Diamagnetism and the Landau bound combined

(a) A particle in the plane has H = Π² + V, where Π = p − A and ħ = 2m = 1. The field curl A is B = 3r/4 + 8, and V = r² − 1/r. Enclose its lowest energy E₀ over all angular momenta.
(b) As in (a), with V = r² − 2/r.

Bounds are rounded outwards (lower ones down, upper ones up). Gaps and percentages come from the rounded numbers as printed.

(a) As [Π₁, Π₂] = iB, Π² − B is a square. By the diamagnetic inequality also Π² ≥ div W − W² for any radial field W, with div W = W′ + W/r. Mixing them in shares θ and 1 − θ gives H ≥ U = V + θB + (1 − θ)(div W − W²).

θ = 0 with W = r/2 + 1 has
  U = r² − 1/r + (−r²/4 − r + 1/r) = 3r²/4 − r
  U + 1/3 = 3r²/4 − r + 1/3 = (3/4)(r − 2/3)² ≥ 0
so E₀ ≥ −1/3 > −0.34.

θ = 2/3 with W = r/2 + 3 has
  U = r² − 1/r + (2/3)(3r/4 + 8) + (1/3)(−r²/4 − 3r − 8 + 3/r) = 11r²/12 − r/2 + 8/3
  U − 31/12 = 11r²/12 − r/2 + 1/12 = (3/4)(r − 1/3)² + r²/6 ≥ 0
so E₀ ≥ 31/12 > 2.58.

Upper bound. Take A azimuthal, of size r²/4 + 4r. Radial states see the potential r⁴/16 + 2r³ + 17r² − 1/r. The state ψ = e^(−a²r²/2) has ⟨rⁿ⁺²⟩/⟨rⁿ⟩ = (n + 2)/(2a²) and ⟨r⟩ = √π/(2a), and kinetic energy a². So ⟨H⟩ = a² + 1/(8a⁴) + 3√π/(2a³) + 17/a² − √π·a, which has a minimum near a = 2.34, and a = 5/2 gives E₀ ≤ 25/4 + 2/625 + 12√π/125 + 68/25 − 5√π/2 < 4.72.

So 2.58 ≤ E₀ ≤ 4.72, a gap of 24% of ⟨Π²⟩ (8.80). Numerically (uncertified) E₀ ≈ 4.485. On the same scale the lower bounds −0.34 and 2.58 miss it by 55% and 22%, and the upper by 2.7%.

(b) θ = 0 with W = 2 has
  U = r² − 2/r + (2/r − 4) = r² − 4
  U + 4 = r² ≥ 0
so E₀ ≥ −4.

θ = 1/4 with W = 8/3 has
  U = r² − 2/r + (1/4)(3r/4 + 8) + (3/4)(8/(3r) − 64/9) = r² + 3r/16 − 10/3
  U + 10/3 = r² + 3r/16 ≥ 0
so E₀ ≥ −10/3 > −3.34.

Upper bound. Take A azimuthal, of size r²/4 + 4r. Radial states see the potential r⁴/16 + 2r³ + 17r² − 2/r. Take ψ = (1 + 5r)φ with φ = e^(−5r), so that ψ′/φ = −25r. Averaging over the normalized φ², ⟨rⁿ⁺¹⟩/⟨rⁿ⟩ = (n + 2)/10, so ⟨1/r⟩ = 10, ⟨r⟩ = 1/5, ⟨r²⟩ = 3/50, ⟨r³⟩ = 3/125, ⟨r⁴⟩ = 3/250, ⟨r⁵⟩ = 9/1250 and ⟨r⁶⟩ = 63/12500. Then
  norm = ⟨25r² + 10r + 1⟩ = 3/2 + 2 + 1 = 9/2
  kinetic = ⟨625r²⟩ = 75/2
  potential = ⟨25r⁶/16 + 405r⁵/8 + 7121r⁴/16 + 172r³ + 17r² − 50r − 20 − 2/r⟩ = 63/8000 + 729/2000 + 21363/4000 + 516/125 + 51/50 − 10 − 20 − 20 = −313111/8000
and E₀ ≤ (75/2 − 313111/8000)/(9/2) < −0.36.

So −3.34 ≤ E₀ ≤ −0.36, a gap of 28% of ⟨Π²⟩ (10.5). Numerically (uncertified) E₀ ≈ −0.537. On the same scale the lower bounds −4.00 and −3.34 miss it by 33% and 27%, and the upper by 1.7%.